A ground-state bootstrap for a spin-½ chain with XZ, YY and X terms

Each site n ∈ ℤ has a spin ½, with Pauli matrices Xₙ, Yₙ, Zₙ, and

H = Σₙ [XₙZₙ₊₁ − 2 YₙYₙ₊₁ + Xₙ].

Without a trial state, bound ⟨XₙZₙ₊₁⟩ and the energy per site, e, in every translation-invariant ground state.

Bounds are rounded outwards (lower ones down, upper ones up). Widths and percentages come from the printed bounds.

A ground state is stationary and no local operator A can lower its energy, so ⟨[H, A]⟩ = 0 and ⟨A†[H, A]⟩ ≥ 0. Here

[H, Xₙ] = 2i(Xₙ₋₁Yₙ + 2Yₙ₋₁Zₙ + 2ZₙYₙ₊₁),
[H, Yₙ] = 2i(Zₙ − Xₙ₋₁Xₙ + ZₙZₙ₊₁),
[H, Zₙ] = 2i(−Yₙ − 2Yₙ₋₁Xₙ − 2XₙYₙ₊₁ − YₙZₙ₊₁).

A semidefinite program over locally translation-invariant density matrices on three spins gives only ⟨XₙZₙ₊₁⟩ ≥ −0.708. Each line adds one equation, or the real part of one inequality, rescaled and with its strings translated to the origin. It was picked for its gain and brevity, from up to 12 violated ones tried at that step. Its value at the previous optimum and the program's new bound follow.
- A = X₁Y₂: ⟨X₁ − 2Z₁ − X₁Z₂ − X₁Y₂Y₃ − X₁Z₂Z₃ − 2Y₁Z₂Y₃⟩ = 0 (was 0.71), and still ⟨XₙZₙ₊₁⟩ ≥ −0.708.
- A = Y₁X₂: ⟨2Z₁ + Z₁X₂ − X₁X₂X₃ + 2Y₁Z₂Y₃⟩ = 0 (was 0.88), and now ⟨XₙZₙ₊₁⟩ ≥ −0.704.
- A = Z₁Y₂: ⟨2X₁ + Y₁Y₂ − Z₁Z₂ + 2Y₁X₂Y₃ − Z₁Z₂Z₃⟩ = 0 (was 0.44), and now ⟨XₙZₙ₊₁⟩ ≥ −0.702.
- A = Y₁Z₂: ⟨2X₁ − Z₁ + Y₁Y₂ − Z₁Z₂ + X₁X₂Z₃ + 2Y₁X₂Y₃ + Y₁Y₂Z₃⟩ = 0 (was −0.13), and now ⟨XₙZₙ₊₁⟩ ≥ −0.698.

Starting afresh from ⟨XₙZₙ₊₁⟩ ≤ 0.708:
- A = Y₁ − 2iZ₁ + 2X₁Y₂: ⟨13X₁ + 4Z₁ + 18X₁Z₂ − 34Y₁Y₂ − 8Z₁X₂ − 2Z₁Z₂ + 16Y₁Y₃ + 4Y₁X₂Y₃ − 2Z₁Z₂Z₃⟩ ≤ −20 (was 12.73), and now ⟨XₙZₙ₊₁⟩ ≤ 0.428.
- A = Y₁ + 2Y₂ + iX₁X₂: ⟨5X₁ + 12X₁Z₂ − 2Y₁Y₂ + 4Z₁X₂ + 2X₁X₃⟩ ≤ −4 (was 3.63), and now ⟨XₙZₙ₊₁⟩ ≤ 0.003.
- A = 2Y₂ − iZ₂ + iX₁X₂: ⟨6X₁ + 6Z₁ + 12X₁Z₂ − 8Y₁Y₂ − X₁Y₂Y₃ + X₁Z₂Z₃ − 2Y₁Z₂Y₃⟩ ≤ −8 (was −6.74), and now ⟨XₙZₙ₊₁⟩ ≤ −0.002.
- A = Y₁ − iX₂ − Y₁Z₂: ⟨X₁ − 2Z₁ + 4X₁Z₂ − 8Y₁Y₂ − Z₁X₂ + 4Y₁Y₃ − X₁X₂X₃ − 2X₁Z₂Z₃ − 2Y₁Z₂Y₃⟩ ≤ −4 (was −3.21), and now ⟨XₙZₙ₊₁⟩ ≤ −0.008.

Starting afresh from e ≤ 2.332:
- A = Z₂ + iY₁X₂: ⟨X₁ + X₁Z₂ − 4Y₁Y₂ + 2Y₁Y₃⟩ ≤ −2 (was 5.64), and now e ≤ 0.001.
- A = X₁Z₂ + Z₁X₂: ⟨X₁ + X₁Z₂ − 4Y₁Y₂ − 4Y₁Y₃⟩ ≤ 0 (was 4.00), and now e ≤ −0.666.
- A = 2Y₁ − iZ₁ − iZ₁Z₂: ⟨9X₁ + 8Z₁ + 13X₁Z₂ − 8Y₁Y₂ − 4Y₁Y₂Z₃⟩ ≤ −8 (was −2.61), and now e ≤ −0.693.

The state may be averaged over complex conjugation and over the Pauli strings that commute with H, which settles many equations. With the remaining ones that fit the window (for single strings A within it), and the inequalities of all A on k adjacent spins, the bounds are as follows. Widths are those of e, relative to the estimate |e| ≈ 2.28119 from the trial state below.

spins | k | equations | ⟨XₙZₙ₊₁⟩ | e | width / |e| | time
3 | 2 | 5 | −0.680 to −0.119 | −2.449 to −1.536 | 40% | 0.06 s
4 | 3 | 22 | −0.526 to −0.275 | −2.387 to −2.100 | 13% | 0.4 s
5 | 3 | 92 | −0.504 to −0.292 | −2.344 to −2.154 | 8.3% | 1 s
6 | 3 | 376 | −0.488 to −0.295 | −2.322 to −2.179 | 6.3% | 38 s

A matrix-product state of bond dimension 32 has ⟨XₙZₙ₊₁⟩ = −0.3211 and proves e ≤ −2.28119. On five spins:

conditions | ⟨XₙZₙ₊₁⟩
equations only | −0.559 to 0.501
equations, k = 1 | −0.559 to 0.016
equations, k = 2 | −0.533 to −0.175
equations, k = 3 | −0.504 to −0.292
e ≤ −2.28119 only | −0.527 to −0.187
equations, k = 3, e ≤ −2.28119 | −0.433 to −0.292

The interval from commutators, of width 0.212, is 1.6 times narrower than the one from the trial energy, of width 0.340. On five spins positivity alone gives e ≥ −2.344, and commutators add nothing to these digits. Without a trial state, the best bounds are −0.488 ≤ ⟨XₙZₙ₊₁⟩ ≤ −0.295 and −2.322 ≤ e ≤ −2.179. They come from the first table's row for six spins. The programs' certificates are not printed.